Making a bootstrap see the offset charge of two capacitively coupled Josephson junctions

Superconducting islands 1 and 2 and the ground, 0, are joined by the junctions 1–0 (area 0.75) and 2–0. A junction of the default area, 1, has capacitance C and Josephson energy 2, in units of e²/2C. A further capacitance 0.5C joins 1–2. H = 4(n − g)ᵀc⁻¹(n − g) + V, where c is the capacitance matrix in units of C, nⱼ = −i ∂/∂φⱼ counts Cooper pairs, with no cut-off, the offset charges are g = (0.3, 0.75), and
  V = −1.5 cos φ₁ − 2 cos φ₂.
Bound the ground energy E₀.

Bounds, including those on the charging energy, ε and the shift, are rounded outwards (lower ones down, upper ones up). Gaps and percentages come from the printed numbers.

Here c = [1.25, −0.5; −0.5, 1.5], so the charging energy at g = 0 is (48n₁² + 32n₁n₂ + 40n₂²)/13. With the offsets it is (2400n₁² + 1600n₁n₂ + 2000n₂² − 2640n₁ − 3480n₂ + 1701)/650. With uⱼ = exp(iφⱼ), n − g has the same commutators as n, so squares alone can't prove more than the ground energy at g = 0. But charges are integers, which makes each of these products P nonnegative:
  n₁(n₁ − 1), n₂(n₂ − 1), (n₁ + n₂ − 1)(n₁ + n₂ − 2), (n₁ − n₂)(n₁ − n₂ + 1)

Subtracting
  1.2n₁(n₁ − 1) + 0.1n₂(n₂ − 1)
leaves the charging energy (1620n₁² + 1600n₁n₂ + 1935n₂² − 1860n₁ − 3415n₂ + 1701)/650, which is at least 0.2389 for all real n. Its offset can only raise the energy, so E₀ ≥ 0.2389 + min ε, where ε is the local energy of any exp F under (324n₁² + 320n₁n₂ + 387n₂²)/130 + V. Take
  F = 0.4 cos φ₁ + 0.4 cos φ₂
  ∂₁F = −0.4 sin φ₁
  ∂₂F = −0.4 sin φ₂
  ε = (−1422 − 1635 cos φ₁ − 2630 cos φ₂ + 648 cos 2φ₁ + 640 cos(φ₁ + φ₂) − 640 cos(φ₁ − φ₂) + 774 cos 2φ₂)/3250
A sum of squares proves ε ≥ −1.62, so E₀ ≥ −1.3811. With more harmonics,
  F = 0.47 cos φ₁ + 0.52 cos φ₂ − 0.02 cos 2φ₁ − 0.01 cos(φ₁ + φ₂) + 0.08 cos(φ₁ − φ₂) − 0.02 cos 2φ₂
  ε = (−1799595 − 864552 cos φ₁ − 1092040 cos φ₂ + 198324 cos 2φ₁ + 600904 cos(φ₁ + φ₂) − 164728 cos(φ₁ − φ₂) + 426240 cos 2φ₂ − 121824 cos 3φ₁ − 112056 cos(2φ₁ + φ₂) + 189888 cos(2φ₁ − φ₂) − 117048 cos(φ₁ + 2φ₂) + 249024 cos(φ₁ − 2φ₂) − 160992 cos 3φ₂ + 5184 cos 4φ₁ + 3872 cos(3φ₁ + φ₂) − 10496 cos(3φ₁ − φ₂) + 6151 cos(2φ₁ + 2φ₂) + 19904 cos(2φ₁ − 2φ₂) + 4376 cos(φ₁ + 3φ₂) − 14528 cos(φ₁ − 3φ₂) + 6192 cos 4φ₂)/2600000
Now ε ≥ −1.23, so E₀ ≥ −0.9911. On the charge states (0, 0), (0, 1), (0, 2), (1, 0), (1, 1),
  H = [1701/650, −1, 0, −0.75, 0; −1, 0.34, −1, 0, −0.75; 0, −1, 2741/650, 0, 0; −0.75, 0, 0, 1461/650, −1; 0, −0.75, 0, −1, 1581/650],
and the vector (0.38, 1, 0.21, 0.22, 0.33) gives E₀ ≤ −0.49.

Level L imposes ⟨O†O⟩ ≥ 0 on products of up to L of V's exponentials, or up to L − 1 and one charge, and ⟨O†PO⟩ ≥ 0 on products of up to L − 1. The duals are checked exactly. The gap is the distance to the best upper bound, relative to the shift E₀(g) − E₀(0) ≈ 0.230.

L | free moments | lower bound without P | with P | gap | seconds
1 | 15 | −1.24 | −1.14 | 2.2 | 0.03
2 | 67 | −0.883 | −0.669 | 0.19 | 0.2
3 | 167 | −0.8577 | −0.6289 | 0.011 | 2
4 | 315 | −0.856048 | −0.626432 | 4.4×10⁻⁴ | 20

A trial state with all |nⱼ| ≤ 15 gives E₀ ≤ −0.626331. At g = 0, the last bound without P and a similar trial state put E₀(0) in [−0.856048, −0.855954], so the shift lies in [0.229522, 0.229717]. At level 2 the heaviest term with P is about 1.5 O†PO, with P = n₁(n₁ − 1) and O ≈ 1 − 0.1u₁ − 0.1u₂ + 0.1u₂⁻¹ − 0.1u₁⁻¹, rounded to tenths and without any smaller terms.

kept at level 3 (selected cases) | lower bound | part of the full gain
no P | −0.8577 | 0%
only ⟨P⟩ ≥ 0 | −0.7582 | 43.5%
⟨O†PO⟩ with up to one exponential | −0.6417 | 94.4%
only single islands' P | −0.6289 | 100%
only P = n₁(n₁ − 1) | −0.6672 | 83.3%
only P = n₂(n₂ − 1) | −0.7798 | 34.0%
only P = (n₁ + n₂ − 1)(n₁ + n₂ − 2) | −0.8555 | 1.0%
everything | −0.6289 | 100%

The last optimum without P has ⟨n⟩ = g, and its least ⟨P⟩ is ⟨n₁(n₁ − 1)⟩ = −0.14, which no integer charge allows.

As the first offset varies, with the products P shifted to follow it:

g₁ | E₀, from level 3 and a trial state
0 | [−0.7763, −0.7741]
0.2 | [−0.7184, −0.7158]
0.4 | [−0.5267, −0.5228]
0.6 | [−0.4731, −0.4691]
0.8 | [−0.6573, −0.6553]